Cutting a 13-site piece of the square lattice into fragments: lower bounds in the Hubbard model

The sites, with one orbital each, lie on a square grid:

 1   2
 3   4   5   6
     7       8   9
    10  11  12  13

The 15 nearest-neighbour bonds are 1–2, 3–4–5–6, 8–9, 10–11–12–13, 1–3, 2–4, 4–7, 6–8, 7–10, 8–12 and 9–13. The Hamiltonian is H = −t Σ hᵢⱼ + U Σ nᵢ↑nᵢ↓, where hᵢⱼ = Σσ (c†ᵢσ cⱼσ + h.c.) hops along a bond. Here t = 1 and U = 3, so energies are in units of t.

We bound E₀, the lowest energy of this finite lattice model with seven electrons, using interacting pieces of at most six sites.

Bounds are rounded outwards (lower ones down, upper ones up), unless marked “about”. Gaps and percentages come from the printed numbers.

From above, the best determinant found gives −10.810 and a Lanczos vector of spin 1/2 over 204,490 determinants gives E₀ ≤ −11.582, with a hopping energy of −12.8. For a lower bound, put xᵢ = nᵢ − 1 and qᵢ = xᵢ²/2. Since Σxᵢ = −6, the on-site terms equal 3Σqᵢ − 9, and any multiple μ(Σxᵢ + 6) can be subtracted. If H is cut into pieces, E₀ is at least the sum of their lowest eigenvalues, each taken over all electron numbers N and spins S (Anderson's bound).

Start with the stars (a site and its neighbours). Each term is shared equally among those of the 13 pieces that contain it. Here μ = −3, which leaves a constant of 9. Like pieces share a row.

piece | how many | N, S | energy ≥
−(1/2)(h₁₂ + h₁₃) + q₁ + q₂ + q₃ + x₁ + x₂ + x₃ | 2 | 1, 1/2 | −1.708
−0.5(h₁₂ + h₂₄) + q₁ + q₂ + 0.6q₄ + x₁ + x₂ + 0.6x₄ | 4 | 2, 0 | −1.596
−0.5(h₂₄ + h₃₄ + h₄₅ + h₄₇) + q₂ + q₃ + q₅ + q₇ + 0.6q₄ + x₂ + x₃ + x₅ + x₇ + 0.6x₄ | 1 | 2, 0 | −3.315
−(1/2)(h₅₆ + h₆₈) + q₅ + q₆ + (3/4)q₈ + x₅ + x₆ + (3/4)x₈ | 4 | 1, 1/2 | −1.618
−(1/2)(h₆₈ + h₈₉ + h₈,₁₂) + q₆ + q₉ + (3/4)(q₈ + q₁₂) + x₆ + x₉ + (3/4)(x₈ + x₁₂) | 2 | 2, 0 | −2.436

So E₀ ≥ 9 − 2×1.708 − 4×1.596 − 3.315 − 4×1.618 − 2×2.436 = −15.459. The pieces' ground states disagree: ⟨h₅₆⟩ is 0.64 in {5, 6, 8} but 1.15 in {4, 5, 6} (the symmetry-averaged trial state has 0.87), and ⟨q₅⟩ is 0.217 in {4, 5, 6} but 0.392 in {5, 6, 8} (the trial state has 0.265). Moving a little of a term to the piece where it contributes the higher energy raises the sum.

The next table tunes the shares, then adds a free-electron piece that spans the whole graph (its minimum is −Σ|one-electron levels|), and then lets overlapping pieces trade terms Sᵢ·Sⱼ, xᵢxⱼ and longer hops that cancel in the sum. Each entry has its own tuned μ. A piece that lies inside a larger one is dropped. A linking piece is a bond that those rings miss, with its neighbours if that makes at most six.

pieces | how many | sites in each | equal | tuned | free piece | trades | gap/hopping energy | seconds
bonds | 15 | 2 | −15.924 | −15.679 | −13.384 | −13.384 | 14% | 1.5
stars | 13 | 3–5 | −15.402 | −13.531 | −12.845 | −12.268 | 5.4% | 4.0
connected triples | 22 | 3 | −15.599 | −14.645 | −13.001 | −12.560 | 7.6% | 5.0
squares with linking pieces | 9 | 4–6 | −13.970 | −12.762 | −12.573 | −12.118 | 4.2% | 14
connected sets of four | 30 | 4 | −14.858 | −13.590 | −12.797 | −12.168 | 4.6% | 17
bonds with all their neighbours | 9 | 4–6 | −13.561 | −12.232 | −12.214 | −11.935 | 2.8% | 23

For the bonds with all their neighbours, the three steps remove 67%, 1% and 14% of the equal shares' gap. Without the free piece, the tuned bonds, stars, connected triples and connected sets of four do worse than simply dropping U, which gives about −13.52.

Here is a whole certificate on the bonds with all their neighbours, with the shares from the column “tuned” rounded. Here μ = −2, which leaves a constant of 3. Three pieces are left with no terms. A piece's slack is its mean in the trial state less its bound.

piece | copies | N, S | energy ≥ | slack
−(h₁₂ + h₁₃) − 0.85(h₂₄ + h₃₄) − 0.6h₄₅ − 0.65h₄₇ + 3q₁ + 2.85(q₂ + q₃) + 2.3q₄ + 0.55q₅ + 0.65q₇ + 2x₁ + 1.95(x₂ + x₃) + 1.5x₄ + 0.35x₅ + 0.4x₇ | 1 | 3, 1/2 | −4.875 | 0.148
−0.15(h₂₄ + h₃₄ + h₄₇) − 0.4h₄₅ − 0.65h₅₆ + 0.15(q₂ + q₃) + 0.6q₄ + 1.9q₅ + 0.95q₆ + 0.2q₇ + 0.05(x₂ + x₃) + 0.45x₄ + 1.25x₅ + 0.7x₆ + 0.1x₇ | 1 | 4, 1 | −1.547 | 0.162
−0.2h₄₇ − 0.6h₇,₁₀ − 0.35h₁₀,₁₁ + 0.1q₄ + 1.5q₇ + 1.4q₁₀ + 0.65q₁₁ + 0.05x₄ + 1.05x₇ + 0.95x₁₀ + 0.4x₁₁ | 1 | 2, 0 | −1.334 | 0.077
−0.35h₅₆ − 0.2h₆₈ − 0.1h₈₉ − 0.05h₈,₁₂ + 0.55q₅ + 1.3q₆ + 0.35q₈ + 0.2q₉ + 0.4x₅ + 0.8x₆ + 0.3x₈ + 0.1x₉ | 1 | 4, 0 | −0.790 | 0.073
−0.8h₆₈ − 0.9h₈₉ − 0.95h₈,₁₂ − (h₉,₁₃ + h₁₂,₁₃) − 0.75h₁₁,₁₂ + 0.75q₆ + 2.65q₈ + 2.8q₉ + 0.6q₁₁ + 2.85q₁₂ + 3q₁₃ + 0.5x₆ + 1.7x₈ + 1.9x₉ + 0.45x₁₁ + 1.95x₁₂ + 2x₁₃ | 1 | 4, 0 | −5.246 | 0.139
−0.4h₇,₁₀ − 0.65h₁₀,₁₁ − 0.25h₁₁,₁₂ + 0.65q₇ + 1.6q₁₀ + 1.75q₁₁ + 0.15q₁₂ + 0.45x₇ + 1.05x₁₀ + 1.15x₁₁ + 0.05x₁₂ | 1 | 2, 0 | −1.467 | 0.076

So E₀ ≥ 3 − 4.875 − 1.547 − 1.334 − 0.790 − 5.246 − 1.467 = −12.259. The slacks add up to 0.675, which is this certificate's gap up to rounding, and 24% of that lies in the piece on {2, 3, 4, 5, 6, 7}. The best entry in the table of all the cuts gives −11.935 ≤ E₀ ≤ −11.582.